Ground-state bootstrap of three planar rotors with gear-like coupling

The angles φⱼ have period 2π, and nⱼ = −i ∂/∂φⱼ has no cut-off. H = n₁² + n₂² + n₃² + V, with
  V = −3 cos(φ₁ + φ₂) + cos 3φ₁ − 3 cos(2φ₁ + φ₃) + cos 3φ₂ − 3 cos(2φ₂ + φ₃) + cos 3φ₃.
Bound the ground energy E₀ on both sides.

Bounds are rounded outwards (lower ones down, upper ones up). Gaps and growth factors come from the printed numbers.

The ground state is invariant under (φ₁, φ₂, φ₃) → (−φ₁, −φ₂, −φ₃) and (φ₁, φ₂) → (φ₂, φ₁). For an angle θ, write i[H, θ] = 2κm with [θ, m] = i, and V′ = i[m, V]. The stationarity of m sin tθ is the recursion 2κt⟨m cos tθ m⟩ = ⟨V′ sin tθ⟩ − ½κt³⟨cos tθ⟩. For instance, at t = 1:
  θ = 3φ₁: κ = 9, m = (1/3)n₁, V′ = sin(φ₁ + φ₂) − sin 3φ₁ + 2 sin(2φ₁ + φ₃)
    ⟨m cos θ m⟩ = (−1 + 2⟨cos(φ₁ − φ₃)⟩ − 9⟨cos 3φ₁⟩ + ⟨cos(2φ₁ − φ₂)⟩ − ⟨cos(4φ₁ + φ₂)⟩ + ⟨cos 6φ₁⟩ − 2⟨cos(5φ₁ + φ₃)⟩)/36
  θ = 2φ₁ + φ₃: κ = 5, m = 0.4n₁ + 0.2n₃, V′ = 1.2 sin(φ₁ + φ₂) − 1.2 sin 3φ₁ + 3 sin(2φ₁ + φ₃) + 0.6 sin(2φ₂ + φ₃) − 0.6 sin 3φ₃
    ⟨m cos θ m⟩ = 0.15 − 0.06⟨cos(φ₁ − φ₃)⟩ − 0.25⟨cos(2φ₁ + φ₃)⟩ + 0.06⟨cos(φ₁ − φ₂ + φ₃)⟩ − 0.03⟨cos(2φ₁ − 2φ₃)⟩ + 0.03⟨cos(2φ₁ − 2φ₂)⟩ − 0.06⟨cos(3φ₁ + φ₂ + φ₃)⟩ + 0.06⟨cos(5φ₁ + φ₃)⟩ − 0.15⟨cos(4φ₁ + 2φ₃)⟩ − 0.03⟨cos(2φ₁ + 2φ₂ + 2φ₃)⟩ + 0.03⟨cos(2φ₁ + 4φ₃)⟩

For a real periodic F, H is the local energy ε = (H exp F)/exp F plus a positive form in the operators ∂ⱼ − ∂ⱼF. Take
  F = 0.24 cos(φ₁ + φ₂) − 0.1 cos 3φ₁ + 0.36 cos(2φ₁ + φ₃) − 0.1 cos 3φ₂ + 0.36 cos(2φ₂ + φ₃) − 0.09 cos 3φ₃
  ∂₁F = −0.24 sin(φ₁ + φ₂) + 0.3 sin 3φ₁ − 0.72 sin(2φ₁ + φ₃)
  ∂₂F = −0.24 sin(φ₁ + φ₂) + 0.3 sin 3φ₂ − 0.72 sin(2φ₂ + φ₃)
  ∂₃F = −0.36 sin(2φ₁ + φ₃) − 0.36 sin(2φ₂ + φ₃) + 0.27 sin 3φ₃
  ε = −0.83205 − 2.52 cos(φ₁ + φ₂) + 0.216 cos(φ₁ − φ₃) + 0.216 cos(φ₂ − φ₃) + 0.1 cos 3φ₁ − 1.2 cos(2φ₁ + φ₃) + 0.072 cos(2φ₁ − φ₂) − 0.1728 cos(φ₁ − φ₂ + φ₃) − 0.1728 cos(φ₁ − φ₂ − φ₃) + 0.072 cos(φ₁ − 2φ₂) + 0.1 cos 3φ₂ − 1.2 cos(2φ₂ + φ₃) + 0.19 cos 3φ₃ + 0.0576 cos(2φ₁ + 2φ₂) + 0.0972 cos(2φ₁ − 2φ₃) − 0.1296 cos(2φ₁ − 2φ₂) + 0.0972 cos(2φ₂ − 2φ₃) − 0.072 cos(4φ₁ + φ₂) + 0.1728 cos(3φ₁ + φ₂ + φ₃) − 0.072 cos(φ₁ + 4φ₂) + 0.1728 cos(φ₁ + 3φ₂ + φ₃) + 0.045 cos 6φ₁ − 0.216 cos(5φ₁ + φ₃) + 0.324 cos(4φ₁ + 2φ₃) + 0.1296 cos(2φ₁ + 2φ₂ + 2φ₃) − 0.0972 cos(2φ₁ + 4φ₃) + 0.045 cos 6φ₂ − 0.216 cos(5φ₂ + φ₃) + 0.324 cos(4φ₂ + 2φ₃) − 0.0972 cos(2φ₂ + 4φ₃) + 0.03645 cos 6φ₃
A sum of squares proves ε ≥ −5.6, so E₀ ≥ −5.6.

At level L, an operator O combines products of up to L of V's exponentials, and of up to L − 1 with one nⱼ. Every state has ⟨O†O⟩ ≥ 0, and the ground state is stationary and has ⟨O†[H, O]⟩ ≥ 0 too. The least and greatest ⟨H⟩ that they allow bound E₀, by exactly checked semidefinite duals. The gap is from the lower bound to the best trial energy, relative to the energy gained from V, −E₀ ≈ 3.72.

L | operators | lower, from ⟨O†O⟩ alone | lower | upper | gap | seconds
1 | 16 | −5.46 | −4.90 | none | 0.32 | 0.2
2 | 124 | −3.88 | −3.816 | 3.03 | 0.025 | 64

Trial states give E₀ ≤ −3.35 (a product state) and E₀ ≤ −3.722 (all |nⱼ| ≤ 9). With constraints left out at level 2:

restriction | lower | distance from the best trial energy grows by
only multiples of one term's angle | −4.03 | ×3.3
no product of two exponentials | −4.17 | ×4.8
no new operator uses 2φ₁ + φ₃ or 2φ₂ + φ₃ | −4.26 | ×5.7

The constraints bound other means too. The last two columns are uncertified.

mean of | certified at level 2, with ⟨H⟩ ≤ the trial energy | an optimum of ⟨O†O⟩ ≥ 0 at level 1 | product state
cos(φ₁ + φ₂) | [0.727, 0.800] | 0.79 | 0.81
cos(2φ₁ + φ₃) | [0.520, 0.603] | 0.63 | 0.52

The harmonic approximation min V + ½Σω, with min V ≈ −10.705 and ω ≈ 3.85, 6.15, 7.50, gives −1.955, which is provably too high.